The occupation of 5a₁ in methyllithium from energy bounds alone

Methyllithium, H₃CLi, has C–Li in that order along the threefold axis z, and one H in the yz plane. It has C–H = 1.11 Å, C–Li = 1.97 Å and ∠HCLi = 113°. Ĥ is the Coulomb Hamiltonian of 8 electrons (4 more are frozen) in 8 orbitals: 3a₁² 1e⁴ 4a₁² of Hartree–Fock (RHF) in cc-pVDZ, and the span of their 4 most occupied MP2 natural virtuals. Its rounded integrals define a finite-basis problem, not the continuum one. Energies are in mEh, with totals counted from E(RHF) = −47.021 Eh. The Fock levels are 3a₁ −818 (53% on C), 1e −447 (52% on C), 4a₁ −284 (78% on C), 5a₁ 579, 2e 655 (52% on H) and 6a₁ 700. Percentages are uncertified weights of orbitals on sets of like atoms and, below, of vectors in excitations i → a of the RHF determinant (only the largest are listed).

ψ is the lowest of 924 ¹A′ states (in Cs), and A is the occupation of 5a₁, the number of electrons in that orbital. Operators are projected on these states. Enclose ⟨A⟩ in ψ from the concavity of the lowest energy of Ĥ + λA, using a sharp floor under the second level and these trial states, found anew at each λ in fixed orbitals: Ritz vectors in the Hartree–Fock determinant's Krylov spaces. Bounds are rounded outwards. Widths are taken from the printed bounds; other table entries, intermediate steps and diagnostics use unrounded values.

As exceptions, the worked example's bounds on ⟨A⟩, its δ, each λ* and ratios quoted in the text come from the printed numbers. The Ritz bound U is rounded up, and Temple's L down.

The RHF value is 0. A's spectrum lies between A₋ = 0 and A₊ = 2. With ψ as a trial state, the lowest ¹A′ level of Ĥ + λA obeys E₀(λ) ≤ E₀(0) + λ⟨A⟩. So ⟨A⟩ is enclosed by a Ritz bound U ≥ E₀(0) and Temple's L = E − σ²/(β − E) ≤ E₀(±λ), where E and σ are a trial state's mean energy and spread. β is the second level (at λ = 0, 93% 4a₁ → 2e) rounded down, and is proved by an untimed Cholesky factorization after lifting the lowest state. λ is in mEh.

Krylov 6 (6 functions) has U = −82.986. At λ = 50, L = −81.6571 − 6.8058²/(494 + 81.6571) ≈ −81.738, so ⟨A⟩ ≥ (−81.738 + 82.986)/50 ≈ 0.0249. At λ = −50, L = −84.4847 − 9.1542²/(457 + 84.4847) ≈ −84.640, so ⟨A⟩ ≤ (−82.986 + 84.640)/50 ≈ 0.0331.
λ | E | σ | β | L | ⟨A⟩
−200 | −90.517 | 17.6 | 319 | −91.270 | ≤ 0.0415
−100 | −86.193 | 11.2 | 412 | −86.444 | ≤ 0.0346
−50 | −84.485 | 9.15 | 457 | −84.640 | ≤ 0.0331
−20 | −83.564 | 8.24 | 483 | −83.684 | ≤ 0.0349
−10 | −83.272 | 7.98 | 492 | −83.383 | ≤ 0.0397
0 | −82.987 | 7.74 | 494 | −83.091 | –
10 | −82.709 | 7.52 | 494 | −82.807 | ≥ 0.0179
20 | −82.437 | 7.31 | 494 | −82.530 | ≥ 0.0228
50 | −81.657 | 6.81 | 494 | −81.738 | ≥ 0.0249
100 | −80.464 | 6.24 | 495 | −80.532 | ≥ 0.0245
200 | −78.402 | 5.79 | 496 | −78.461 | ≥ 0.0226

Summed over excited states, the uncertified curvature −E₀″(0) is χ = 2×0.100²/1000 (29% 1e 4a₁ → 5a₁ 2e) + 2×0.0463²/1053 (39% 3a₁ → 5a₁) + 2×0.0791²/1077 (41% 4a₁² → 5a₁²) + 2×0.0727²/1485 (31% 1e 4a₁ → 5a₁ 2e) + … ≈ 6.85×10⁻⁵. If the uncertainty δ = U − L(0) = 0.105 and χ stayed constant, ±λ would give a width of 2δ/λ + χλ, which is least, 0.0076, at λ* = √(0.210/(6.85×10⁻⁵)) ≈ 55. Of the actual 0.0082, rounding aside, about 44% comes from the errors of L, 43% from curvature and the rest from the error of U. Upper bounds E cannot replace L: doing so at λ = ±2 would claim [0.028090, 0.028223], and miss the true 0.028303.

For each trial space, trying round λ in a range set by λ*, the excitation gap and A's spread, and with the width in units of 0.0283, the distance from RHF's 0 to the uncertified true 0.0283:
trial | dimension | ms each | δ | λ* | best λ tried | lower | upper | width
RHF | 1 | <0.1 | 310 | 3000 | 5000, −200 | A₋ | A₊ | 71
Krylov 2 | 2 | 1 | 33 | 980 | 2000, −200 | A₋ | 0.31 | 11
Krylov 4 | 4 | 2 | 2.0 | 240 | 500, −100 | 0.014 | 0.061 | 1.7
Krylov 6 | 6 | 2 | 0.10 | 55 | ±50 | 0.0249 | 0.0331 | 0.29
Krylov 8 | 8 | 3 | 0.0039 | 11 | ±10 | 0.0275 | 0.0291 | 0.057
Krylov 12 | 12 | 4 | 3.8×10⁻⁵ | 1.1 | ±1 | 0.02823 | 0.02838 | 0.0053

From Krylov 6 to Krylov 12, δ shrinks 2600-fold and the width 55-fold. The largest changes of occupation from RHF are 1e −0.049, 4a₁ −0.031, 5a₁ +0.028, 2e +0.047 and 6a₁ +0.021 (uncertified).

Varying C–Li, with new orbitals but λ kept near its best value above, Krylov 12 gives:
C–Li | RHF value | β − U | δ | λ | lower | upper
1.70 Å | 0 | 576 | 3.2×10⁻⁵ | ±1 | 0.02384 | 0.02396
1.97 Å | 0 | 577 | 3.8×10⁻⁵ | ±1 | 0.02823 | 0.02838
2.30 Å | 0 | 493 | 4.5×10⁻⁵ | ±1 | 0.03815 | 0.03838
2.70 Å | 0 | 394 | 0.00037 | ±2 | 0.05778 | 0.05869
3.20 Å | 0 | 300 | 0.0080 | ±5 | 0.0983 | 0.1051

So ⟨A⟩ rises at each step from 1.70 Å to 3.20 Å.